Rydberg blockade on a dodecagonal prism, at detuning Δ = 1

Among 24 atoms, the blockaded pairs are the path 1–2–…–12, the path 13–14–…–24, 1–12, 1–13, 2–14, 3–15, 4–16, 5–17, 6–18, 7–19, 8–20, 9–21, 10–22, 11–23, 12–24, 13–24. No such pair may be doubly excited. In units of half the Rabi frequency, H = −Σ σˣᵢ − Δk on the allowed configurations, where k counts excited atoms and Δ = 1. Bound the lowest energy E₀.

Bounds, including those on Hψ/ψ, ⟨k⟩ and the cliques' levels, are rounded outwards (lower ones down, upper ones up) unless marked ≈. Widths come from the printed bounds.

Keeping the blockade only inside the cliques {1,13}, {2,3}, {4,16}, {5,17}, {6,18}, {7,8}, {9,10}, {11,12}, {14,15}, {19,20}, {21,22}, {23,24} enlarges the space, which can only lower the energy. Each clique is then a superatom whose drive grows as √size, with lowest level −(1 + √(1 + 4×2))/2 = −2, so E₀ ≥ −12×2 = −24.

Off-diagonal elements are ≤ 0, so E₀ ≥ min Hψ/ψ for any ψ > 0 (Barta). The N(k) configurations with k excitations leave at most F(k) atoms free to be excited. Take ψ = 1ᵏ. Then Hψ/ψ (last column) is lowest for an excited set that leaves the most free:
k | N | such a set | its free atoms | F | −k − k − F ≥
0 | 1 | {} | {1…24} | 24 | −24
1 | 24 | {1} | {3…11,14…24} | 20 | −22
2 | 240 | {1,14} | {3…11,16…24} | 18 | −22
3 | 1304 | {1,3,14} | {5…11,16…24} | 16 | −22
4 | 4224 | {1,3,14,16} | {5…11,18…24} | 14 | −22
5 | 8472 | {1,3,5,14,16} | {7…11,18…24} | 12 | −22
6 | 10,672 | {1,3,5,14,16,18} | {7…11,20…24} | 10 | −22
7 | 8472 | {1,3,5,7,14,16,18} | {9,10,11,20…24} | 8 | −22
8 | 4224 | {1,3,5,7,14,16,18,20} | {9,10,11,22,23,24} | 6 | −22
9 | 1304 | {1,3,5,7,9,14,16,18,20} | {11,22,23,24} | 4 | −22
10 | 240 | {1,3,5,7,9,11,14,16,18,20} | {22,24} | 2 | −22
11 | 24 | {1,3,5,7,9,11,14,16,18,20,22} | {24} | 1 | −23
12 | 2 | {1,3,5,7,9,11,14,16,18,20,22,24} | {} | 0 | −24
So this ψ gives E₀ ≥ −24.00. From above, ψ = 1.2ᵏ weights the rows by N×1.44ᵏ ≈ 1, 34.6, 498, 3894, 18,162, 52,456, 95,153, 108,774, 78,095, 34,717, 9201, 1325, 159. The unrounded weights give ⟨k⟩ ≥ 6.772, so E₀ ≤ −(1 + 2/1.2)⟨k⟩ ≤ −18.05.

Now let ψ be any function of k. Barta gives E₀ ≥ −22.02 if every ratio r(k) = ψ(k+1)/ψ(k) has F(k)r(k) ≤ 22.02 − k − k/r(k−1). Rounding each down:
  r(0) = 22.02/24 → 0.917
  r(1) = (22.02 − 1 − 1/0.917)/20 → 0.996
  r(2) = (22.02 − 2 − 2/0.996)/18 → 1
  r(3) = (22.02 − 3 − 3/1)/16 → 1.001
  r(4) = (22.02 − 4 − 4/1.001)/14 → 1.001
  r(5) = (22.02 − 5 − 5/1.001)/12 → 1.002
  r(6) = (22.02 − 6 − 6/1.002)/10 → 1.003
  r(7) = (22.02 − 7 − 7/1.003)/8 → 1.005
  r(8) = (22.02 − 8 − 8/1.005)/6 → 1.009
  r(9) = (22.02 − 9 − 9/1.009)/4 → 1.025
  r(10) = (22.02 − 10 − 10/1.025)/2 → 1.131
  r(11) = (22.02 − 11 − 11/1.131)/1 → 1.294
and finally 22.02 − 12 − 12/1.294 ≈ 0.75 ≥ 0. This is a tridiagonal eigenproblem with squared off-diagonals (k+1)F(k) = 24, 40, 54, 64, 70, 72, 70, 64, 54, 40, 22, 12. Rayleigh's upper bound replaces F(k) by its mean (k+1)N(k+1)/N(k), giving 24, 2²×240/24 ≈ 40.0, 3²×1304/240 ≈ 48.9, 4²×4224/1304 ≈ 51.8, 5²×8472/4224 ≈ 50.1, 6²×10672/8472 ≈ 45.3, 7²×8472/10672 ≈ 38.9, 8²×4224/8472 ≈ 31.9, 9²×1304/4224 ≈ 25.0, 10²×240/1304 ≈ 18.4, 11²×24/240 ≈ 12.1, 12²×2/24 ≈ 12.0.

Barta's and Rayleigh's bounds, each optimized separately, with parameters counted after symmetry and widths relative to the 7.5018 that driving provably gains below −12:
  ψ(k), from the two tridiagonal eigenvalues (12 parameters, 0.4 s): [−22.0160, −18.1925], 51%
  × a factor per free atom (13 parameters, 0.3 s): [−20.0348, −18.9707], 14%
  × second-neighbour pair factors (15 parameters, 0.3 s): [−19.8308, −19.0716], 10%
  eigenvector (all 39,203 configurations, 0.2 s): [−19.5019, −19.5018]

With 15 parameters, the ψ found by minimizing ⟨H⟩ has min Hψ/ψ ≈ −29.40, while Barta's best ψ has ⟨H⟩ ≈ −18.69.

Eigenvectors also give E₀ ≥ −17.4889 at Δ = 0.75 and −21.6957 at 1.25. By concavity in Δ, the ground state's ⟨k⟩ lies between 4(19.5018 − 17.4889) = 8.0516 and 4(21.6957 − 19.5018) = 8.7756.